Bounds on the charge gap of an acyclic C₁₄H₁₆ non-Kekulé diradical in the Hubbard model

The molecule is C₁₄H₁₆, with the SMILES [CH2]C=CC(=C)C=CC=CC([CH2])=CC=C. Its 14 carbons, numbered in that order, have one π orbital each, and the 13 bonds are 1–2–3–4–5, 6–7–8–9–10–11, 12–13–14, 4–6 and 10–12. The Hamiltonian is H = −t Σ hᵢⱼ + U Σ nᵢ↑nᵢ↓, where hᵢⱼ = Σσ (c†ᵢσ cⱼσ + h.c.) hops along a bond. Here t = 1 and U = 1.5, so energies are in units of t.

E(N) is the lowest energy of this finite lattice model with N π electrons and any spin. We bound Δ = E(15) + E(13) − 2E(14), the model's ionization energy less its electron affinity.

Bounds are rounded outwards (lower ones down, upper ones up). Differences and percentages come from the printed numbers.

The Hückel levels are ±2.0666, ±1.9430, ±1.5093, ±1.2306, ±1, ±0.4023 and 0 (twice), so 14 free electrons leave an open shell, with two in the two orbitals at 0. The graph is bipartite, so particle–hole symmetry gives E(15) = E(13) + 1.5.

energy | N = 13 | N = 14 | N = 15 | second difference
free electrons | −16.3036 | −16.3036 | −16.3036 | 0.0000
least interaction energy | 0 | 0 | 1.5 | 1.5
best determinant found (upper bounds) | −11.895 | −11.440 | −10.395 | 0.590
matrix-product state (upper bounds) | −12.440 | −11.959 | −10.940 | 0.538

To prove Δ > 0, lower bounds on E(13) and E(15) must add up to more than 2×(−11.959) = −23.918. For each N we minimize ⟨H⟩ over moments for which ⟨A†B⟩ is a positive semidefinite matrix and ⟨A†(Σnᵢ − N)⟩ = 0, averaging over the twofold symmetry of H, and verify the dual solution in interval arithmetic. For N = 13 and 15 every multiplet has a member with total Sᶻ = ½, so that is fixed too. Rung 0 draws A and B from 1, cᵢσ, nᵢ, nᵢ↑nᵢ↓, cᵢ↑cᵢ↓ and the spins Sᵢ, and each later rung adds a family, all together with adjoints, spin-rotated images and i ↔ j.

rung | added | most moments | seconds | E(13) ≥ | E(14) ≥ | E(15) ≥ | Δ ≥ | Δ ≤
0 | – | 637 | 1.3 | −16.304 | −16.304 | −14.804 | −7.190 | 9.228
1 | nᵢ↓cᵢ↑ on the 14 atoms | 917 | 1.7 | −13.109 | −12.578 | −11.609 | −0.800 | 1.776
2 | Sᶻᵢcⱼ↑ + S⁻ᵢcⱼ↓ on the 13 bonds | 1872 | 9.0 | −12.787 | −12.218 | −11.287 | −0.156 | 1.056
3 | Sᶻᵢcₖ↑ + S⁻ᵢcₖ↓ on the 14 pairs i, k two bonds apart | 3590 | 43 | −12.657 | −12.111 | −11.157 | 0.104 | 0.842

Rung 3 is the first to prove Δ > 0. By the last, 14 electrons are favoured over both 13 and 15 for every chemical potential between −11.959 + 12.657 = 0.698 and −11.157 + 11.959 = 0.802. The last brackets on the three energies are 0.217, 0.152 and 0.217 wide, which makes that on Δ 0.738 wide, or 137% of the trial states' |Δ|.

Rung 2 gives these bounds when it is told less about the sector.

rung 2 with | E(13) ≥ | E(14) ≥ | E(15) ≥ | Δ ≥ | Δ ≤
no condition on Sᶻ | −12.816 | −12.218 | −11.316 | −0.214 | 1.056
only ⟨Σnᵢ⟩ = N | −12.816 | −12.218 | −11.316 | −0.214 | 1.056

These are some of the last rung's uncertified moments, with the symmetry-averaged trial states' in brackets.

moment | N = 13 | N = 14 | N = 15
⟨n₁⟩ | 0.894 (0.876) | 1.000 (1.000) | 1.106 (1.124)
⟨n₂⟩ | 0.952 (0.960) | 1.000 (1.000) | 1.048 (1.040)
⟨n₃⟩ | 0.889 (0.856) | 1.000 (1.000) | 1.111 (1.144)
⟨n₄⟩ | 0.949 (0.962) | 1.000 (1.000) | 1.051 (1.038)
⟨n₅⟩ | 0.895 (0.877) | 1.000 (1.000) | 1.105 (1.123)
⟨n₆⟩ | 0.963 (0.989) | 1.000 (1.000) | 1.037 (1.011)
⟨n₇⟩ | 0.959 (0.982) | 1.000 (1.000) | 1.041 (1.018)
Σ⟨nᵢ↑nᵢ↓⟩ | 1.965 (2.162) | 2.360 (2.463) | 2.965 (3.162)

For other values of U rung 2 gives:

U | E(13) | E(14) | E(15) | Δ ≥ | trial Δ | Δ ≤
1 | [−13.798, −13.588] | [−13.429, −13.262] | [−12.798, −12.588] | −0.072 | 0.348 | 0.682
2 | [−11.907, −11.423] | [−11.147, −10.798] | [−9.907, −9.423] | −0.218 | 0.750 | 1.448
4 | [−9.399, −8.494] | [−7.994, −7.402] | [−5.399, −4.483] | 0.006 | 1.827 | 3.011
8 | [−6.914, −5.785] | [−4.826, −4.242] | [1.086, 2.215] | 2.656 | 4.914 | 6.082
16 | [−5.115, −4.008] | [−2.578, −2.212] | [10.885, 11.992] | 10.194 | 12.408 | 13.140